The monomer–dimer gas on a three-dimensional net with coordination 4 and 6

The infinite net has sites A, B, C and D in each cell (r₁,r₂,r₃). The bonds are A–B, A–C, A–D(0,0,−1), A–D(1,0,−1), B–B(1,0,0), B–D, C–D, C–D(0,1,0), C–D(1,1,0) and their translates, where a bare letter means cell 0. Dimers cover bonds, no two sharing a site, with activity z = 2. Bound the pressure p = lim (ln Z)/N per site.

Bounds are rounded outwards (lower ones down, upper ones up), and the gaps between them come from the printed numbers.

By Heilmann–Lieb the matching polynomial's roots are real, with squares x ≤ 4(6 − 1) = 20. So p is the mean of g(x) = ½ ln(1 + 2x), whose derivatives alternate in sign. By Godsil, ⟨xᵏ⟩ counts closed walks of length 2k on the tree of self-avoiding paths.

From A, the paths of 1, 2, … steps number 4, 16, 56, 196, 692, and the closed walks of 2, 4, … steps 4, 4² + 2×3 + 2×5 = 32, 4³ + 2×4×16 + 2×3² + 2×5² + 56 = 316, then 3436 and 39488.
From B, the paths of 1, 2, … steps number 4, 14, 50, 182, 636, and the closed walks of 2, 4, … steps 4, 4² + 3×3 + 5 = 30, 4³ + 2×4×14 + 3×3² + 5² + 50 = 278, then 2878 and 31888.
From C, the paths of 1, 2, … steps number 4, 18, 58, 208, 736, and the closed walks of 2, 4, … steps 4, 4² + 3 + 3×5 = 34, 4³ + 2×4×18 + 3² + 3×5² + 58 = 350, then 3912 and 45834.
From D, the paths of 1, 2, … steps number 6, 18, 70, 240, 820, and the closed walks of 2, 4, … steps 6, 6² + 6×3 = 54, 6³ + 2×6×18 + 6×3² + 70 = 556, then 6164 and 71628.
With two rings of 4 bonds per cell, the mean first departs from that on the tree of all non-reversing paths at k = 4: 8203/2 − 8×2/4 = 8195/2.

For k = 0, 1, …, the moments mₖ = ⟨xᵏ⟩ begin 1, 9/2, 75/2, 375, 8195/2, 94419/2, 563556, 13801167/2. The means of (20 − x)xᵏ begin 31/2, 105/2, 375, 6805/2, 69481/2, 380634.

A Gauss, Radau or Lobatto rule replaces the spectrum by a few weighted nodes with the same moments up to order K, fixing none, one or both ends of x's range as nodes. The others are the roots of a polynomial that is orthogonal under the weight which vanishes at those ends. The rule integrates a Hermite interpolant of g, whose remainder has one sign, so rules with a node at 0 give lower bounds and the others upper bounds.
K = 1: Lobatto gives (31/40) g(0) + (9/40) g(20), so p ≥ 0.417.
   Gauss gives g(9/2), so p ≤ 1.152.
K = 2: Radau gives (23/50) g(0) + (27/50) g(25/3), so p ≥ 0.775.
   Radau gives (961/1030) g(105/31) + (69/1030) g(20) ≈ 0.9567 + 0.1244, so p ≤ 1.082.
K = 3: Lobatto gives (163/400) g(0) + (343/600) g(50/7) + (1/48) g(20) ≈ 0 + 0.779 + 0.039, so p ≥ 0.818.
   Gauss, from the roots of 23x² − 275x + 375, gives 0.66766 g(1.5697) + 0.3323 g(10.39) ≈ 0.4742 + 0.5119, so p ≤ 0.987.
K = 4: Radau, from the roots of 75x² − 1167x + 3475, gives 0.2981 g(0) + 0.4784 g(4.012) + 0.22346 g(11.548) ≈ 0 + 0.5262 + 0.3555, so p ≥ 0.881.
   Radau, from the roots of 2445x² − 26441x + 30405, gives 0.61895 g(1.3082) + 0.37457 g(9.506) + 0.0064806 g(20) ≈ 0.39782 + 0.56117 + 0.01203, so p ≤ 0.972.
K = 5: Lobatto, from the roots of 30405x² − 438351x + 1160545, gives 0.27474 g(0) + 0.46315 g(3.4946) + 0.26007 g(10.92) + 0.0020433 g(20) ≈ 0 + 0.4812 + 0.4068 + 0.0038, so p ≥ 0.891.
   Gauss, from the roots of 2220x³ − 42699x² + 200375x − 132975, gives 0.4891 g(0.7917) + 0.3532 g(6.160) + 0.1577 g(12.28) ≈ 0.232 + 0.457 + 0.256, so p ≤ 0.945.
K = 6: Radau, from the roots of 132975x³ − 3025770x² + 19286724x − 29656325, gives 0.2181 g(0) + 0.39063 g(2.2584) + 0.2740 g(7.744) + 0.1173 g(12.75) ≈ 0 + 0.3336 + 0.3840 + 0.1922, so p ≥ 0.909.
   Radau, from the roots of 4554925x³ − 82521130x² + 356107216x − 209570155, gives 0.4611 g(0.6966) + 0.3525 g(5.576) + 0.18581 g(11.844) + 0.0006252 g(20) ≈ 0.2012 + 0.4402 + 0.2979 + 0.0012, so p ≤ 0.941.

Gaps are relative to the last row's midpoint, p ≈ 0.924, and some odd K are skipped.
K | p ≥ | p ≤ | gap/p
6 | 0.909 | 0.941 | 3.5%
7 | 0.912 | 0.932 | 2.2%
8 | 0.918 | 0.931 | 1.4%
10 | 0.9217 | 0.9263 | 0.50%
12 | 0.9229 | 0.9248 | 0.21%
13 | 0.9231 | 0.9243 | 0.13%
These rules and 13 exact moments took 3 s. The Mayer series begins 9/2 − 75/2 + 500 − 8195 ≈ −7728, with growing terms. At K = 8, knowing only x ≤ 40 gives p ≤ 0.931, and having no ceiling p ≤ 0.932, which multiply the gap by 1.0 and 1.1.

The covered share of the sites is ρ = ⟨zx/(1 + zx)⟩. Its derivatives in x alternate too, and the rules without the top node are Padé approximants. These are the first few.
ρ ≤ 9z/(2 + 9z) = 0.9000
ρ ≥ 27z/(6 + 50z) ≥ 0.5094
ρ ≤ (207z + 750z²)/(46 + 550z + 750z²) ≤ 0.8235
ρ ≥ (675z + 4878z²)/(150 + 2334z + 6950z²) ≥ 0.6395
ρ ≤ (19980z + 217791z² + 265950z³)/(4440 + 85398z + 400750z² + 265950z³) ≤ 0.7780
K = 13 gives 0.7264 ≤ ρ ≤ 0.7325. The Bethe approximation, which ignores rings, gives p ≈ 0.9233, and that is not excluded by the bounds.